The order of the low levels of LiH₅⁶⁺ (pentagonal pyramid, R = 1.5 bohr)

Two electrons move in the continuum around fixed nuclei: Li is the apex of a pentagonal pyramid with every edge R, and H(1), H(2), H(3), H(4) and H(5) go round its base, where R = 1.5. In atomic units Ĥ = h₁ + h₂ + 1/r₁₂, with h = −∇²/2 − 3/r_Li − 1/r_H(1) − 1/r_H(2) − 1/r_H(3) − 1/r_H(4) − 1/r_H(5). Energies omit the nuclear repulsion, 5·1/1.5 + 5·3/1.5 + 5·1/2.427 ≈ 15.393. The point group is C5v, with Li at (0, 0, 0.49) and H(1) at (1.28, 0, −0.30) and the others placed by symmetry. Levels are numbered 1¹A₁, 2¹A₁, … in each sector. How much of their order can be proved?

Bounds are rounded outwards (lower ones down, upper ones up). Gaps come from the printed numbers.

The states of h below −1.45 are counted by the eigenvalues above 1 of its Birman–Schwinger kernel. Expanding that in 1710 Sturmians, with a bound on the rest, shows that eigenvalue number 30 is at most 0.963, so there are only 29: 9×a₁ + 6×e₁ + 4×e₂. Gaussian orbitals |i⟩ approximate those, and 2×e₂ + 3×a₁ + 2×e₁ more allow for correlation. Bounds on their residuals prove h ≥ Σ eᵢ|i⟩⟨i| − 1.45(1 − P), where P projects on all 40. These are the main ones used below, with their radius about the centre of charge, their mean inverse distance from each kind of centre (which shows where they sit) and their e:

orbital | √⟨r²⟩ | ⟨1/r_Li⟩ | ⟨1/r_H(1)⟩ | e
1a₁ | 0.727 | 2.96 | 0.68 | −7.871
2a₁ | 1.26 | 1.06 | 0.78 | −4.780
1e₁ | 1.34 | 0.87 | 0.77 | −4.554
3a₁ | 1.67 | 0.93 | 0.56 | −3.591
1e₂ | 1.7 | 0.63 | 0.72 | −3.257
2e₁ | 1.8 | 0.74 | 0.59 | −2.960
4a₁ | 1.9 | 0.64 | 0.55 | −2.841
5a₁ | 2.3 | 0.70 | 0.50 | −2.568
3e₁ | 2.5 | 0.55 | 0.47 | −2.431

Without repulsion a configuration has its bare energy, the sum of its e. A state with an electron outside P is only known to lie above −7.871 − 1.45 = −9.321, a ceiling on every bound from these orbitals. Bazley's projection restores part of the repulsion: by Cauchy–Schwarz, 1/r₁₂ is at least the operator that is (Q r₁₂ Q)⁻¹ on a set Q of configurations and 0 elsewhere, so that replacement lowers every level. Here Q holds all 1600 products, and the true Ĥ in the same space gives upper bounds (56 s). Each gap is relative to the level's distance below the one-electron ion at −7.869.

level | leading configuration (uncertified) | its bare energy | lower | upper | gap
1¹A₁ | (1a₁)² 96% | −7.871 − 7.871 = −15.742 | −14.182 | −14.040 | 2.3%
1³A₁ | 1a₁ 2a₁ 99% | −7.871 − 4.780 = −12.651 | −11.921 | −11.906 | 0.37%
2¹A₁ | 1a₁ 2a₁ 94% | −7.871 − 4.780 = −12.651 | −11.741 | −11.668 | 1.9%
1³E₁ | 1a₁ 1e₁ 98% | −7.871 − 4.554 = −12.425 | −11.687 | −11.673 | 0.37%
1¹E₁ | 1a₁ 1e₁ 97% | −7.871 − 4.554 = −12.425 | −11.604 | −11.572 | 0.86%
2³A₁ | 1a₁ 3a₁ 97% | −7.871 − 3.591 = −11.462 | −10.757 | −10.740 | 0.59%
3¹A₁ | 1a₁ 3a₁ 93% | −7.871 − 3.591 = −11.462 | −10.672 | −10.629 | 1.6%
1³E₂ | 1a₁ 1e₂ 99% | −7.871 − 3.257 = −11.128 | −10.532 | −10.517 | 0.57%
1¹E₂ | 1a₁ 1e₂ 98% | −7.871 − 3.257 = −11.128 | −10.526 | −10.508 | 0.68%
2³E₁ | 1a₁ 2e₁ 96% | −7.871 − 2.960 = −10.831 | −10.206 | −10.184 | 0.95%
2¹E₁ | 1a₁ 2e₁ 92% | −7.871 − 2.960 = −10.831 | −10.170 | −10.133 | 1.6%
3³A₁ | 1a₁ 4a₁ 94% | −7.871 − 2.841 = −10.712 | −10.155 | −10.138 | 0.75%
4¹A₁ | 1a₁ 4a₁ 92% | −7.871 − 2.841 = −10.712 | −10.127 | −10.097 | 1.3%
4³A₁ | 1a₁ 5a₁ 94% | −7.871 − 2.568 = −10.439 | −9.921 | −9.903 | 0.88%
5¹A₁ | 1a₁ 5a₁ 90% | −7.871 − 2.568 = −10.439 | −9.875 | −9.829 | 2.3%
3³E₁ | 1a₁ 3e₁ 96% | −7.871 − 2.431 = −10.302 | −9.825 | −9.809 | 0.82%
3¹E₁ | 1a₁ 3e₁ 91% | −7.871 − 2.431 = −10.302 | −9.803 | −9.776 | 1.4%

The same calculation puts every other level at −9.531 or above, so exactly 5·1 + 4·2 + 4·3 + 4·6 = 49 states lie lower, counting each level's spin and spatial degeneracy. The proved order is 1¹A₁ < 1³A₁ < {2¹A₁, 1³E₁} < 1¹E₁ < 2³A₁ < 3¹A₁ < {1³E₂, 1¹E₂} < 2³E₁ < {2¹E₁, 3³A₁} < 4¹A₁ < 4³A₁ < 5¹A₁ < 3³E₁ < 3¹E₁, with overlapping enclosures in braces.

Separate Temple–Lehmann bounds with correlated Gaussians narrow 1¹A₁ to [−14.051149, −14.050902], 1³A₁ to [−11.90946, −11.90746], 2¹A₁ to [−11.6779, −11.6763] and 1³E₁ to [−11.67648, −11.67449].

Where one configuration makes up at least half of both a triplet and a singlet of the same symmetry, the best of these enclosures test Hund's rule. The means are those of the pure configuration in each spin:

configuration | levels | ⟨r₁₂⟩ | ⟨1/r₁₂⟩ | singlet − triplet | lower level
1a₁ 2a₁ | 1³A₁, 2¹A₁ | 1.49, 1.37 | 0.768, 1.02 | [0.22956, 0.23316] | triplet
1a₁ 1e₁ | 1³E₁, 1¹E₁ | 1.49, 1.36 | 0.779, 0.922 | [0.07049, 0.10448] | triplet
1a₁ 3a₁ | 2³A₁, 3¹A₁ | 1.56, 1.49 | 0.752, 0.914 | [0.068, 0.128] | triplet
1a₁ 1e₂ | 1³E₂, 1¹E₂ | 1.80, 1.79 | 0.626, 0.644 | [−0.009, 0.024] | undecided
1a₁ 2e₁ | 2³E₁, 2¹E₁ | 1.79, 1.75 | 0.675, 0.754 | [0.014, 0.073] | triplet
1a₁ 4a₁ | 3³A₁, 4¹A₁ | 2.00, 1.98 | 0.601, 0.652 | [0.011, 0.058] | triplet
1a₁ 5a₁ | 4³A₁, 5¹A₁ | 2.23, 2.21 | 0.556, 0.650 | [0.028, 0.092] | triplet
1a₁ 3e₁ | 3³E₁, 3¹E₁ | 2.37, 2.35 | 0.516, 0.562 | [0.006, 0.049] | triplet